Ground-state energy of a 1:2 mixture of point ions with Z = 1 and 8 in 2 dimensions

Classical point ions of the species P and Q, with charges Z = 1 and 8, fill a plane in the proportions 1:2. The pair energy is Z_i Z_j/r. A rigid background of charge density −1 neutralizes them, so a formula unit takes the area 17. Bound E₀, the infimum of the energy per formula unit PQ₂ over all periodic arrangements, with any cell.

Bounds are rounded outwards (lower ones down, upper ones up). Gaps and other differences come from the printed bounds.

Write 1/r = ∫ exp(−τr²) dτ/√(πτ). Each Gaussian is nonnegative and so is its transform, so it contributes at least the larger of 0 and ½[17π/τ − 129], from the mean density and ΣZ² = 129, before the background removes the first term. They cross at τ = (17/129)π. Integrating gives Onsager's smearing bound, E₀ ≥ −2 × 129 × √(17/129) ≥ −93.66.

Neutral crystals can coexist as thick slabs, and their energies add. The table gives Ewald energies per particle. It has the pure crystals and the best compounds tried (overall or for this composition), whose free parameters are tuned within a range.
formula | structure type | if unmixed | change | value, at most
P | triangular | – | – | −1.960515
Q | triangular | – | – | −44.361408
PQ | checkerboard | −23.160962 | −0.12 | −23.280491
PQ₂ | snub square | −30.227777 | −0.082 | −30.309615
PQ₂ | double rows (b/a = 3.73) | −30.227777 | −0.081 | −30.309149
PQ₂ | Lieb | −30.227777 | 0.053 | −30.174632
P₂Q | double rows (b/a = 2.2) | −16.094146 | −0.13 | −16.220344
P₂Q | centred honeycomb | −16.094146 | −0.12 | −16.211141
P₄Q | squares in squares | −10.440694 | −0.11 | −10.553336
P₆Q | triangles in triangles | −8.017785 | −0.11 | −8.131771
The lowest combination with the right composition is PQ₂, with E ≤ −90.9288. Here PQ₂ is p4gm with a = 5.831, Q at (0.184, 0.684), P at (0, 0).

More generally, replace each pair energy by a smooth h_ij(r) that is no larger. If the matrix of Fourier transforms ĥ_ij(k) is positive semidefinite, the sum of h over all pairs and self-pairs is a sum of squares over k, so keeping k = 0 alone gives E₀ ≥ [Σ n_i n_j ∫(h_ij − v_ij)/17 − Σ n_i h_ii(0)]/2, where n = 1, 2 and v_ij is the true pair energy. A semidefinite program takes h_ij as a Gaussian-smoothed pair energy plus a polynomial in r² times a Gaussian, and interval arithmetic verifies it. Its dual is the relaxed optimum, a set of neighbour shells (uncertified, and counted only above 0.02 neighbours) that no crystal need have. The table has the nearest shell of each kind of pair. Gaps are relative to the size of the upper bound.
method | P around P | Q around P | Q around Q | lower bound | gap | seconds (per Gaussian width)
Gaussians | – | – | – | −93.66 | 3.0% | –
degree 3 | 3.06 at 1.46 | 3.66 at 2.23 | 6 at 3.10 | −91.131 | 0.22% | 0.4
degree 7 | 5.79 at 4.40 | 3.86 at 2.10 | 5.41 at 3.06 | −90.9569 | 0.031% | 0.3
degree 15 | 2.32 at 4.04 | 3.8 at 2.09 | 5.37 at 3.06 | −90.9487 | 0.022% | 1.1
degree 25 | 3.82 at 4.23 | 3.8 at 2.09 | 5.36 at 3.06 | −90.9484 | 0.022% | 2.1
So −90.9484 ≤ E₀ ≤ −90.9288. For comparison, PQ₂ has 4 P around P at 4.12, 4 Q around P at 2.13 and 5 Q around Q at 3.02–3.03.

Do the species mix? For one species with Z = 1 at density 1, the same method proves an energy ε of at least −1.9605158 per particle. By scaling, a fully separated state, whatever its crystals, has E ≥ Σ n Z^(3/2) ε ≥ −90.6834, and the pure crystals above give E ≤ −90.6833. The combination above is lower, so mixing saves between 0.2454 and 0.2651 per formula unit.